Three proposed lower bounds for masses 3/2, 1 and ∞ and charges −1, −1/2 and 8

In the 3D continuum (ħ = 1), three particles with masses 3/2, 1 and ∞ and charges −1, −1/2 and 8 have
H = p₁²/3 + p₂²/2 + 1/(2r₁₂) − 8/r₁₃ − 4/r₂₃.
E is the bottom of the spectrum, with particle 3 fixed.
Test these claims.
(a) In exp(−12r₁₃ − 4r₂₃), H has a mean of −54.2187 and a variance of 2.516. The continuum starts at −48, so by Temple's inequality E ≥ −54.2187 − 2.516/(54.2187 − 48).
(b) The exact ground state has ⟨1/r₁₂⟩ ≥ 1/(⟨r₁₃⟩ + ⟨r₂₃⟩), and 1s orbitals have ⟨r⟩ = 1/8 and 3/8, so E ≥ −56 + (1/2)/(1/8 + 3/8).
(c) In exp(−12r₁₃ − 4r₂₃), H has a mean of −54.2187 and a variance of 2.516. Free particles have energy 0, so by Temple's inequality E ≥ −54.2187 − 2.516/54.2187.

Final and intermediate bounds are rounded outwards (lower ones down, upper ones up) unless marked otherwise, with their coefficients rounded in the safe direction and a claim's variance up. The gap comes from the printed bounds.

1. A trial state. Any state's mean energy bounds E from above. Put r₁₂ = x + y, r₁₃ = x + z, r₂₃ = y + z, with volume r₁₂r₁₃r₂₃ dx dy dz. For the weight exp(−αx − βy − γz), let Π = αβγ. In units of 1/Π³, the overlap (the integral of 1) is 2(α + β + γ)(αβ + αγ + βγ) − 4Π, and the integral of 1/r₁₂ is 2α²β² + (α + β + γ)Π. By parts, ψ = e^(−F) has ⟨p²⟩ = ⟨∇²F⟩/2. Take ψ = exp(−5r₁₃ − 3r₂₃/2).
ψ² has (α, β, γ) = (10, 3, 13), Π = 390 and overlap 2·26·199 − 4·390 = 8788. 1/r₁₂ gives 2·30² + 10140 = 11940, 1/r₁₃ gives 2·130² + 10140 = 43940 and 1/r₂₃ gives 2·39² + 10140 = 13182.
Then p₁² gives 5·43940 = 219700 and p₂² gives (3/2)·13182 = 19773. The kinetic energy is (1/3)·219700 + (1/2)·19773 = 498719/6 and the net attraction is −(1/2)·11940 + 8·43940 + 4·13182 = 398278.
Multiplying the exponents by λ gives ⟨H⟩ ≤ 9.45834λ² − 45.3206λ. At λ ≈ 2.396, E ≤ −45.3206²/(4·9.45834) ≤ −54.289.

2. A bound that holds. Without 1/(2r₁₂) the ground state is exp(−12r₁₃ − 4r₂₃), at −48 − 8 = −56, and the next level is 6 higher. The bare ground state has ⟨r₁₂⟩ = 3/24 + 3/8 − (3·12² + 7·12·4 + 3·4²)/(2·16³) = 205/512, so by Cauchy–Schwarz 1/(2r₁₂) is at least (1/2)/(205/512) times its projector. That lifts this one state and leaves the next level where it is.
E ≥ −56 + min((1/2)/(205/512), 6) = −11224/205 ≥ −54.752.

3. The claims.
(a) comes to about −54.623, which the bounds here don't decide. The argument fails. Temple needs a lower bound on the second level, and the tail −7/(2r) puts infinitely many levels below −48. Dropping the repulsion proves only that the second level is at least −50.
(b) comes to −55. That's true, as E ≥ −54.752, but the argument fails. Those radii belong to the bare orbitals, and nothing here bounds the exact state's.
(c) comes to −54.266 (rounded down), and is false: the trial state lies at least 0.023 below it. Temple needs the rest of the spectrum to lie above 0, but a continuum already starts at −48.

Result: −54.752 ≤ E ≤ −54.289. The gap is 0.85% of the trial state's total binding, 54.289.